Contact forces on a line: energy bounds for AAABC with masses 3 : 4 : 2

Particles on a continuous line, at zero total momentum, have H = Σpᵢ²/2mᵢ − Σgᵢⱼ δ(xᵢ − xⱼ), with ħ = 1, masses m_A = 3, m_B = 4 and m_C = 2, and couplings g_AA = 1, g_AB = 1, g_AC = 0 and g_BC = 2. Like particles are bosons. Bound the bottom E of the spectrum of AAABC, and test its stability.

Bounds given as decimals are rounded outwards (lower ones down, upper ones up), and decimal values of ε down. Percentages come from the printed numbers.

Pairs. If the kinetic energy is shared out as Σaᵢⱼpᵢⱼ², with pᵢⱼ conjugate to xᵢ − xⱼ, each attractive pair contributes at least −g²/4a. With μ the reduced mass, the naive a = 1/(8μ) drops the pairs' overall motion, and Hall and Post's a = (mᵢ + mⱼ)/(2μΣm) does not. Their optimized version also mixes spectators' momenta into each pᵢⱼ (particles are numbered alphabetically). Percentages are gaps to the best upper bound, relative to its size.
The attractive pairs AA, AB and BC get a = (1/12, 7/96, 3/32) and E ≥ 3 × (−3) + 3 × (−24/7) − 32/3 = −629/21 (174%), or a = (2/15, 49/360, 3/20) and E ≥ 3 × (−15/8) + 3 × (−90/49) − 20/3 ≥ −17.81 (63%). With p₁₂ = (p₁ − p₂)/2, p₁₄ = (p₁ − p₄)/2 − (9/130)(p₂ + p₃) − (17/65)p₅ and p₄₅ = (p₄ − p₅)/2 + (30/91)(p₁ + p₂ + p₃), the shares can be a = (0.15847, 0.14751, 0.34969), rounded down, and E ≥ −12.68 (16%).

Orderings. Cut space into the orderings of the particles, and split each contact's g into shares y and y′ for the two orderings that meet there. In one ordering, give the particles numbers u that step up by y from left to right. Completing the squares |∂ᵢΨ + 2mᵢuᵢΨ|², with Σmu shifted to 0, absorbs those shares and leaves the energy ε = −2[Σmu² − (Σmu)²/Σm], so E ≥ min ε. One choice is y = g/2. Another is Barta's, 2mᵢuᵢ = −∂ᵢ ln ψ for ψ = exp(−Σκᵢⱼ|xᵢ − xⱼ|) with κ = μg, and then ε is ψ's local energy. Mirror images are counted together.
Here κ = 3/2 (AA), 12/7 (AB), 0 (AC) and 8/3 (BC).
ordering | ε for y = g/2 | 2mu from ψ | its ε
AAABC | −277/15 | −33/7, −12/7, 9/7, 52/21, 8/3 | −7.02
AAACB | −232/15 | −33/7, −12/7, 9/7, −8/3, 164/21 | −13.88
AABAC | −142/15 | −33/7, −12/7, −20/21, 33/7, 8/3 | −9.79
AABCA | −262/15 | −33/7, −12/7, −20/21, 8/3, 33/7 | −9.79
AACAB | −52/15 | −33/7, −12/7, −8/3, 9/7, 164/21 | −13.88
AACBA | −247/15 | −33/7, −12/7, −8/3, 92/21, 33/7 | −12.08
ABAAC | −29/3 | −33/7, −92/21, 12/7, 33/7, 8/3 | −12.08
ABACA | −14/3 | −33/7, −92/21, 12/7, 8/3, 33/7 | −12.08
ACAAB | −82/15 | −33/7, −8/3, −12/7, 9/7, 164/21 | −13.88
BAAAC | −54/5 | −164/21, −9/7, 12/7, 33/7, 8/3 | −13.88
Halving is limited by AAABC, where u = (0, 1/2, 1, 3/2, 5/2) and E ≥ −2[101/4 − (31/2)²/15] = −277/15 (69%). Barta's choice is limited by AAACB, and gives E ≥ −13.88 (27%).

Best shares. Maximizing min ε, with y + y′ ≥ g at each contact, is a convex problem, whose solution is rounded here. The last column compares its multipliers with the orderings' probabilities in the best one-term trial state, each rounded so that they add up to 1.
ordering | y | ε | probability
AAABC | 0.5, 0.5, 0.24, 0.69 | −11.05 | 0.157 / 0.193
AAACB | 0.5, 0.5, −0.68, 1.31 | −11.04 | 0.096 / 0.085
AABAC | 0.5, 0.35, 0.76, 0.03 | −11.03 | 0.145 / 0.152
AABCA | 0.5, 0.23, 0.9, −0.03 | −10.99 | 0.097 / 0.101
AACAB | 0.5, −0.27, 0.68, 0.7 | −10.91 | 0.059 / 0.057
AACBA | 0.5, −0.35, 1.1, 0.3 | −11.03 | 0.088 / 0.087
ABAAC | 0.43, 0.65, 0.5, −0.07 | −11.01 | 0.127 / 0.118
ABACA | 0.34, 0.77, 0.35, 0.07 | −11.05 | 0.079 / 0.078
ACAAB | 0.14, 0.27, 0.5, 0.66 | −11.02 | 0.055 / 0.052
BAAAC | 0.57, 0.5, 0.5, −0.14 | −10.99 | 0.097 / 0.077
So E ≥ −11.05, and with six decimals in y, E ≥ −11.013 (0.85%, 0.1 s).

Upper bounds. The state exp(−Σ c × gap between neighbours) is continuous if each rate c depends only on the two groups that the gap separates, and an ordering then has weight Π1/c, as does its mirror image.
Barta's ψ has c = 33/7 (A|AABC), 164/21 (B|AAAC), 8/3 (C|AAAB), 45/7 (AA|ABC), 191/21 (AB|AAC), 155/21 (AC|AAB) and 36/7 (BC|AAA), and the weighted mean of its unrounded ε gives E ≤ −10.69. Rates (4.8, 7.3, 3.2, 6.8, 8.8, 7.5, 5.9) give −10.858, and a sum of six such terms gives −10.920 (10 s).

Result. The same method bounds the fragments, whose energies are the break-up thresholds. For the whole cluster, −11.013 ≤ E ≤ −10.920. The thresholds obey E(AAAB) ≥ −8.035, E(AABC) ≥ −6.164, E(AAA) + E(BC) ≥ −5.667 and E(ABC) + E(AA) ≥ −4.376, and the rest are no lower than the last, so AAABC is stable by at least 2.8.